Three-photon Rabi model with a Kerr term: can a converged truncation be trusted?

A doublet (σz = ±1, σ₊ = σ₋† = |↑⟩⟨↓|) couples to an untruncated oscillator a. In units of a's quantum,
H = a†a + 1.5σz + 0.001875a†²a² + 0.05(a³ + a†³)(σ₊ + σ₋).
Among the states that H connects to |1,↓⟩ (one quantum), the lowest level seems to settle when a few are kept. Is that plateau the sector's ground energy?

Bounds are rounded outwards (lower ones down, upper ones up). Gaps and percentages come from the printed numbers.

a³σ₊ annihilates |1,↓⟩, and a†³σ₊ and a†³σ₋ alternately generate |1,↓⟩, |4,↑⟩, |7,↓⟩, |10,↑⟩, |13,↓⟩, …. In this chain d(n) = ⟨n|H|n⟩ and β(n) = ⟨n−1|H|n⟩², counting sites from 0.
|6j+1,↓⟩: d(2j) = (6j+1) − 1.5 + 0.001875(6j+1)(6j) = 0.0675j² + 6.01125j − 0.5, β(2j) = 0.0025(6j+1)(6j)(6j−1).
|6j+4,↑⟩: d(2j+1) = (6j+4) + 1.5 + 0.001875(6j+4)(6j+3) = 0.0675j² + 6.07875j + 5.5225, β(2j+1) = 0.0025(6j+4)(6j+3)(6j+2).
Thus d = −0.5, 5.5225, 5.57875, 11.66875, 11.7925, 17.95, 18.14125, 24.36625, … and β = 0, 0.06, 0.525, 1.8, 4.29, 8.4, 14.535, 23.1, ….

Cut after sites 1, 2, 3, 4, 6 and 8, the chain gives the upper bounds −0.50994621, −0.51009019, −0.51009382, −0.51009393, −0.51009394 and −0.51009394.

Further along, a flat wave of alternating sign has about this energy:
n | (d(n) + d(n+1))/2 | β(n+1) | β(n+2) | mean d minus both √β
2 | 8.62375 | 1.8 | 4.29 | 5.21
4 | 14.87125 | 8.4 | 14.535 | 8.16
10 | 34.42375 | 89.76 | 116.55 | 14.2
20 | 69.71125 | 624.96 | 718.575 | 17.9
40 | 150.41125 | 4651.86 | 5000.625 | 11.5
100 | 473.51125 | 69544.56 | 71630.775 | −57.8
200 | 1282.01125 | 548139.06 | 556361.025 | −204
400 | 3911.51125 | 4352478.06 | 4385121.525 | −269
1000 | 19900.01125 | 67702695.06 | 67905803.025 | 3431

For any weight q > 0, a link can lower the energy by at most qψ(n)² + (β/q)ψ(n−1)², by a completed square. So H ≥ diag R, with R(n) = d(n) − q(n) − β(n+1)/q(n+1) and q(0) = 0. The weights q(2j) = 0.00125(6j+1)(6j) and q(2j+1) = 0.00125(6j+4)(6j+3) give
R(2j) = 0.0675j² + 6.01125j − 0.5 − 0.00125(6j+1)(6j) − 2(6j+2) = 0.0225j² − 5.99625j − 4.5,
R(2j+1) = 0.0675j² + 6.07875j + 5.5225 − 0.00125(6j+4)(6j+3) − 2(6j+5) = 0.0225j² − 5.97375j − 4.4925.
So the lowest energy is E ≥ R(266) = −403.99875.

Now keep up to 416 sites exact. Positive Schur pivots on those sites prove each lower bound. With S = d(0) − E ≈ 288:
last site kept | lower (pivots) | upper (chain cut there) | gap/S | time
51 | −404 (tail) | 0 | 1.4 | 10 ms
100 | −404 (tail) | −36 | 1.3 | 10 ms
167 | −404 (tail) | −129 | 0.95 | 20 ms
243 | −404 (tail) | −224 | 0.63 | 30 ms
326 | −384 | −281 | 0.36 | 30 ms
415 | −288.4131 | −288.4117 | 4.9e-6 | 40 ms
(tail): set by the least R further out.

So the plateau is misleading: E lies at least 287.90 below −0.51009394. The last trial state peaks on site 331, |994,↑⟩, with ⟨a†a⟩ ≈ 995 and ⟨σz⟩ ≈ −5e-4, where the chain cut after site 8 has ⟨a†a⟩ ≈ 1.01 and ⟨σz⟩ ≈ −0.997 (uncertified). The first bound is short by 40% of S.